Anisotropic chiral two-photon Rabi model: second level of a sector

A doublet (σz = ±1, σ₊ = σ₋† = |↑⟩⟨↓|) couples to untruncated oscillators a and b. In units of a's quantum,
H = a†a + b†b + 1.5σz + 0.25(a²σ₊ + a†²σ₋) + 0.2(b†²σ₊ + b²σ₋).
Enclose the second-lowest eigenvalue E among the states that H connects to |0,0,↓⟩ (no quanta in a, none in b).

Bounds are rounded outwards (lower ones down, upper ones up). Gaps and percentage errors come from the printed numbers.

a²σ₊ annihilates |0,0,↓⟩, and b†²σ₊ and a†²σ₋ alternately generate |0,0,↓⟩, |0,2,↑⟩, |2,2,↓⟩, |2,4,↑⟩, |4,4,↓⟩, …. In this chain d(n) = ⟨n|H|n⟩ and β(n) = ⟨n−1|H|n⟩², counting sites from 0.
|2j,2j,↓⟩: d(2j) = 2j + 2j − 1.5 = 4j − 1.5, β(2j) = 0.0625(2j)(2j−1).
|2j,2j+2,↑⟩: d(2j+1) = 2j + (2j+2) + 1.5 = 4j + 3.5, β(2j+1) = 0.04(2j+2)(2j+1).
Thus d = −1.5, 3.5, 2.5, 7.5, 6.5, 11.5, 10.5, 15.5, … and β = 0, 0.08, 0.125, 0.48, 0.75, 1.2, 1.875, 2.24, ….

For any weight q > 0, a link can lower the energy by at most qψ(n)² + (β/q)ψ(n−1)², by a completed square. So H ≥ diag R, with R(n) = d(n) − q(n) − β(n+1)/q(n+1) and q(0) = 0. For the tail, q(2j) = 2j and q(2j+1) = 1.25(2j+2) give
R(2j) = 4j − 1.5 − 2j − 0.032(2j+1) = 1.936j − 1.532,
R(2j+1) = 4j + 3.5 − 1.25(2j+2) − 0.0625(2j+1) = 1.375j + 0.9375.
Beyond site 4, R(n) ≥ R(5) = 3.6875 ≥ x = 2.301, so there the pivots of H − x, eliminated inwards by p(n) = d(n) − x − β(n+1)/p(n+1), are at least q(n). From q(5) = 7.5, rounding down:
p(4): 4.199 − 1.2/7.5 → 4.039
p(3): 5.199 − 0.75/4.039 → 5.013
p(2): 0.199 − 0.48/5.013 → 0.103
p(1): 1.199 − 0.125/0.103 → −0.015
p(0): −3.801 + 0.08/0.015 → 1.532
With one negative pivot, Sylvester's law of inertia allows at most one level below x, so E ≥ 2.301.

Cutting the chain after site 4 can only raise each level (Ritz). At x = 2.303, rounding up:
p(4): 4.197 → 4.197
p(3): 5.197 − 0.75/4.197 → 5.019
p(2): 0.197 − 0.48/5.019 → 0.102
p(1): 1.197 − 0.125/0.102 → −0.028
p(0): −3.803 + 0.08/0.028 → −0.945
Two are negative, so E < 2.303.

Likewise, with more digits and enough sites to converge, for levels 1 to 3:
level | uncoupled | lower | upper
1 | −1.5 | −1.5161 | −1.5160
2 | 2.5 | 2.3017 | 2.3018
3 | 3.5 | 3.6157 | 3.6158
Levels 2 and 3 stay at least 1.31 apart.

Levels 1 to 3 have the mean spacing D ≈ 2.57. Each row is a separate certificate, whose pivots keep more digits than the worked ones.
last site kept | lower (pivots) | upper (chain cut there) | gap/D | time
1 | 0.40 (tail) | 3.52 | 1.2 | 4 ms
2 | 2.301 | 2.390 | 0.035 | 4 ms
3 | 2.3016 | 2.3049 | 0.0013 | 4 ms
4 | 2.30172 | 2.30185 | 5.1e-5 | 4 ms
5 | 2.3017438 | 2.3017475 | 1.4e-6 | 4 ms
6 | 2.301744804 | 2.301744880 | 3.0e-8 | 4 ms
(tail): set by the least R further out.

The uncertified eigenvector's largest weights are 90.5% on |2,2,↓⟩ and 7.6% on |0,2,↑⟩, with ⟨a†a⟩ ≈ 1.85, ⟨b†b⟩ ≈ 2.04 and ⟨σz⟩ ≈ −0.813. Second-order perturbation theory about site 2 gives 2.5 − 0.125/1 − 0.48/5 ≈ 2.279, which is too low by 0.89% of D.